A four-state model of the dipole moment μ_z of nitric oxide, bounded by hand

Nitric oxide, NO, has a bond of 1.14 Å, with z pointing from N to O. Take the Coulomb Hamiltonian Ĥ of 11 electrons (4 more are frozen) in 8 orbitals: 3σ² 4σ² 1π⁴ 5σ² 2π¹ of Hartree–Fock (ROHF) in cc-pVTZ, and the 2 virtual combinations closest to the STO-3G space. A is the dipole moment μ_z, Σqz over all charges q, about the centre of nuclear charge (in D).

Keep only the ROHF determinant Φ and the normalized parts 1π² → 2π² of ĤΦ, 1π → 2π of AΦ and 1π 5σ → 2π 6σ of ĤΦ. In that order, rounding defines a finite model. With rows separated by semicolons, the energy above Φ's, in 0.01 Eh, is
H = [0, 25, 0, 24; 25, 119, 20, 26; 0, 20, 70, 11; 24, 26, 11, 180],
and A = −0.26 + 0.1B, with
B = [0, 0, 43, 0; 0, 40, 49, 0; 43, 49, 20, 29; 0, 0, 29, 7].
Enclose ⟨B⟩ in the lowest eigenvector ψ of H, whose eigenvalue is E₀. Bounds are rounded outwards.

The bounds on s² and 2sΔ, and the second proof's energy U, are rounded up before they are used. Widths and the percentage come from the printed numbers.

Without its first row and column, H has Gershgorin discs that start at 119 − 20 − 26 = 73, 70 − 20 − 11 = 39 and 180 − 26 − 11 = 143. By interlacing, its second eigenvalue is at least β = 39. The discs of B give −101 ≤ B ≤ 141. A trial vector with mean energy U and variance σ² is within an angle of ψ whose sine s obeys s² ≤ σ²/(σ² + (β − U)²). If B has mean b and variance Δ² in it, splitting ψ along and across it gives b − 2sΔ − s²(b + 101) ≤ ⟨B⟩ ≤ b + 2sΔ + s²(141 − b).

Φ itself has U = b = 0, σ² = 25² + 24² = 1201 and Δ² = 43² = 1849. So s² ≤ 1201/(1201 + 39²) ≈ 0.442, 2sΔ ≤ 57.2, and ⟨B⟩ lies in [−102, 120].

First-order perturbation theory gives (1, −25/119, 0/70, −24/180), and 20 times that rounds to v = (20, −4, 0, −3). Then v·v = 425, Hv = (−172, −54, −113, −164) and Bv = (0, −160, 577, −21), so U = −2732/425 ≈ −6.4282, σ² = 72165/425 − U² ≈ 128.48, b = 703/425 ≈ 1.654 and Δ² = 358970/425 − b² ≈ 841.9. So s² ≤ 128.48/(128.48 + 45.428²) ≈ 0.0587, 2sΔ ≤ 14.1, and ⟨B⟩ lies in [−19, 24].

Correcting each entry but the first by its residual over H_ii − U gives (20, −4 + 79.7/125.4, 113/76.4, −3 + 183.3/186.4), and 5 times that rounds to v = (100, −17, 7, −10). Then v·v = 10438, Hv = (−665, 357, 40, 235) and Bv = (301, −337, 3317, 133), so U = −74639/10438 ≈ −7.15070, σ² = 626499/10438 − U² ≈ 8.8885, b = 57718/10438 ≈ 5.530 and Δ² = 11224348/10438 − b² ≈ 1045. So s² ≤ 8.8885/(8.8885 + 46.151²) ≈ 0.00416, 2sΔ ≤ 4.17, and ⟨B⟩ lies in [0.9, 10.3].

A second proof needs no gap. If H + λB − L is positive, its mean in ψ gives λ⟨B⟩ ≥ L − E₀ ≥ L − U, with U = −7.15 from the last v. Each L is just under the lowest eigenvalue of H + λB, found numerically, at the best of 12 round λ of each sign. For λ = 0.05 and L = −6.978 that matrix is [6.978, 25, 2.15, 24; 25, 127.978, 22.45, 26; 2.15, 22.45, 77.978, 12.45; 24, 26, 12.45, 187.328]. Eliminating from the last row up, exactly but shown rounded, leaves [3.9032, 21.6689, 0.5549; 21.6689, 124.3694, 20.722; 0.5549, 20.722, 77.1506], then [3.8992, 21.5199; 21.5199, 118.8036], and finally 3.8992 − 21.5199²/118.8036 ≈ 0.001. All pivots are positive, so ⟨B⟩ ≥ (−6.978 + 7.15)/0.05 = 3.44.

For λ = −0.05 and L = −7.496 that matrix is [7.496, 25, −2.15, 24; 25, 124.496, 17.55, 26; −2.15, 17.55, 76.496, 9.55; 24, 26, 9.55, 187.146]. Eliminating from the last row up, exactly but shown rounded, leaves [4.4182, 21.6657, −3.3747; 21.6657, 120.8838, 16.2232; −3.3747, 16.2232, 76.0087], then [4.2684, 22.386; 22.386, 117.4212], and finally 4.2684 − 22.386²/117.4212 ≈ 0.0005. All pivots are positive, so ⟨B⟩ ≤ (−7.496 + 7.15)/(−0.05) = 6.92.

The second proof's interval is 2.7 times narrower than the first proof's best. Together they put ⟨B⟩ in [3.44, 6.92], and this model's ⟨A⟩ in [0.084, 0.432] D. Diagonalization (uncertified) gives E₀ = −7.202, a second eigenvalue of 63.8 against β = 39, and ⟨B⟩ = 5.191, of whose size the width is 67%. With all ²B₁ states of these orbitals, ⟨A⟩ would be 0.11; the bounds cover neither the truncation nor the rounding.